The saturation field of the Hubbard model on a chain with four-rings and four sites per cell

Spin-½ electrons move on an infinite one-dimensional lattice with sites A, B, C and D in each cell. Each cell's bonds, with the far end's cell offset in brackets, are of four types:
  α: A–B
  β: B–D
  γ: C–D
  δ: A–B(1), B–A(1)
Coordination numbers are 3 for A, 4 for B, 1 for C, and 2 for D.

  H = −Σ_bonds t T_ij + Σ_sites (U/2) q_i²,

with T_ij = Σ_σ (c†_iσ c_jσ + h.c.) and q_i = n_i − 1. Here t = 1 and U = 4. There is n = 1 electron per site. A field adds −ω times the total Sᶻ. What is the least ω = ω_c at which the state with all spins up is a ground state?

Bounds are rounded outwards (lower ones down, upper ones up), and Lanczos's values of Δ up; a tiny safety margin can shift even round values. Percentages come from the printed bounds.

A lower bound on ω_c. The polarized state cannot hop, and is an eigenstate of H with energy 0 per site. If one flipped spin changes H by Δ, a dilute gas of them wins for ω < −Δ. Apply −S⁻_A + S⁻_B, summed over the cells R with phase exp(ikR) at k = 0. Lanczos's recursion from this state has the diagonal elements 0, 4, 752/191, ≈4.0218, ≈4.0174 and squared couplings 13, 191/13, ≈10.052, ≈9.4133. Numbers marked ≈ are rounded from exact fractions, which the later steps use. Two vectors give Δ = 2 − √(4 + 13) ≤ −2.1231, and further ones −2.8079, −3.0006 and −3.0558.
A larger basis has every configuration, up to translation, that H reaches in a few steps from a flip within one site. With 144 of them, the lowest Δ is about −3.083 at k = 0, −2.979 at π/6, −2.688 at π/3, −2.276 at π/2, −1.949 at 2π/3, −1.989 at 5π/6 and −2.049 at π. At k = 0 the proved bounds are:
steps | configurations | ω_c is at least
1 | 14 | 2.1648
2 | 30 | 2.8258
3 | 52 | 3.0093
4 | 80 | 3.0631
6 | 144 | 3.0826
9 | 240 | 3.0844
Going on to 336 configurations adds nothing at this precision.
The flip can also fall apart. A hole at k = 0 changes H by at most −1.1795, and a distant down electron at k = 0 by at most −1.1795, so ω_c ≥ 2.359, which is no better.

An upper bound. Spread the terms of one cell of H − ωSᶻ over equivalent places in a cluster operator h, or in several (I, II, …). The whole is then a positive sum of symmetric copies of these, so if all spins up is lowest in each, it is an exact ground state. The table has the least ω for which this was proved, with each type of term's total shared equally and with the shares optimized. In equal sharing, each of several clusters counts once for every symmetric copy that it has per cell. Sites are named by position, so B1 is site B of cell 1.
row | sites | bonds | equal weights | optimized | excess over 3.0844 | seconds
(a) | A0 B0; B0 D0; C0 D0; A0 B1 | 1α; 1β; 1γ; 1δ | 5.212 | 4.592 | 49% | 0.1
(b) | A0 B0 D0; B0 C0 D0; A0 B0 A1 | 1α 1β; 1β 1γ; 1α 1δ | 7.490 | 4.119 | 34% | 0.4
(c) | B0 C0 D0; A0 B0 B1 | 1β 1γ; 1α 1δ | 5.030 | 4.095 | 33% | 0.1
(d) | A0 B0 C0 D0; A0 B0 A1 B1 | 1α 1β 1γ; 2α 2δ | 5.460 | 3.859 | 25% | 0.2
(e) | A0 B0 C0 D0; A0 B1 C1 D1 | 1α 1β 1γ; 1β 1γ 1δ | 4.525 | 4.525 | 47% | 0.1
(f) | A0 B0 C0 D0 A1 | 1α 1β 1γ 1δ | 4.556 | 4.065 | 32% | 0.1
(g) | A0 B0 C0 D0 A1 B1 | 2α 1β 1γ 2δ | 3.882 | 3.801 | 23% | 0.5
(h) | A0 A1 B1 C1 D1 A2 | 1α 1β 1γ 2δ | 3.784 | 3.784 | 23% | 0.3
(i) | A0 B0 C0 D0 A1 B1 D1 | 2α 2β 1γ 2δ | 3.793 | 3.791 | 23% | 2
(j) | A0 B0 A1 B1 C1 D1 A2 | 2α 1β 1γ 3δ | 4.074 | 3.580 | 16% | 3

Row (a), with sites numbered from 1 as listed, has bonds α 12 in I, β 12 in II, γ 12 in III and δ 12 in IV. At ω = 4.6, take
  h on I = −T_12 + 0.495 q_1² + 0.844 q_2² − 1.533 Sᶻ_1 − 1.358 Sᶻ_2.
  h on II = −T_12 − 0.016 q_1² + 2.012 q_2² − 0.526 Sᶻ_1 − 4.107 Sᶻ_2.
  h on III = −T_12 + 2 q_1² − 0.012 q_2² − 4.6 Sᶻ_1 − 0.493 Sᶻ_2.
  h on IV = −2 T_12 + 1.505 q_1² + 1.172 q_2² − 3.067 Sᶻ_1 − 2.716 Sᶻ_2.
All spins up has −1.4455, −2.3165, −2.5465 and −2.8915. With Sᶻ lower by ½, 1, 3/2, … the lowest levels exceed that by about 0.38, 0.002, 1.81, 2.89 on I; 0.001, 0.003, 3.47, 4.63 on II; 0.002, 0.005, 3.81, 5.09 on III; 0.77, 0.005, 3.67, 5.78 on IV. So ω_c ≤ 4.6. The table's 4.592 has a separate certificate, not shown, with less rounded coefficients.

Row (b) has bonds α 12, β 23 in I, β 13, γ 23 in II and α 12, δ 23 in III. At ω = 4.13, take
  h on I = −0.002 Sᶻ_1 − 0.003 Sᶻ_2 − 0.006 Sᶻ_3.
  h on II = −T_13 − T_23 − 0.021 q_1² + 2 q_2² + 2 q_3² − 0.569 Sᶻ_1 − 4.13 Sᶻ_2 − 4.124 Sᶻ_3.
  h on III = −T_12 − 2 T_23 + 0.14 q_1² + 1.86 q_3² + 2.021 q_2² − 1.378 Sᶻ_1 − 2.75 Sᶻ_3 − 3.558 Sᶻ_2.
All spins up has −0.0055, −4.4115 and −3.843. The levels exceed that by about 0.001, 0.002, 0.004, 0.005, 0.008, 0.01 on I; 0.001, 0.003, 2.73, 3.55, 7.28, 8.82 on II; 0.35, 0.005, 1.03, 1.64, 5.66, 7.69 on III. So ω_c ≤ 4.13. The table's 4.119 has a separate certificate.

Row (d) has bonds α 12, β 24, γ 34 in I and α 12 34, δ 14 23 in II. At ω = 3.87, take
  h on I = −T_24 − T_34 − 0.026 q_2² + 2 q_3² + 2 q_4² − 0.004 Sᶻ_1 − 0.599 Sᶻ_2 − 3.87 Sᶻ_3 − 3.87 Sᶻ_4.
  h on II = −(T_12 + T_34)/2 − 2(T_14 + T_23)/2 + 2(q_1² + q_3²)/2 + 2.026(q_2² + q_4²)/2 − 3.866(Sᶻ_1 + Sᶻ_3)/2 − 3.271(Sᶻ_2 + Sᶻ_4)/2.
All spins up has −4.1715 and −3.5685. The levels exceed that by about 0.002, 0.004, 0.006, 0.008, 2.56, 3.30, 6.88, 8.34 on I; 0.40, 0.004, 0.95, 1.04, 2.74, 3.57, 5.75, 7.14 on II. So ω_c ≤ 3.87. The table's 3.859 has a separate certificate.

Row (g) has bonds α 12 56, β 24, γ 34, δ 16 25. At ω = 3.81, take
  h = −0.624 T_12 − 0.376 T_56 − T_24 − T_34 − 0.016 T_16 − 1.984 T_25 + 0.315 q_1² + 1.685 q_5² + 2.111 q_2² − 0.111 q_6² + 2 q_3² + 2 q_4² − 0.689 Sᶻ_1 − 3.121 Sᶻ_5 − 3.427 Sᶻ_2 − 0.383 Sᶻ_6 − 3.81 Sᶻ_3 − 3.81 Sᶻ_4.
All spins up has −7.62. The levels exceed that by about 0.002, 0.005, 0.15, 0.41, 1.10, 1.48, 3.96, 4.45, 7.81, 9.01, 13.10, 15.24. So ω_c ≤ 3.81. The table's 3.801 has a separate certificate.

Row (j) is best, and equal weights reach only 3.784. Result: 3.0844 ≤ ω_c ≤ 3.58. So no larger complex can lie more than 0.4956 per flip below the best of the trial states. The upper bound comes from row (j), by a separate certificate that is not shown.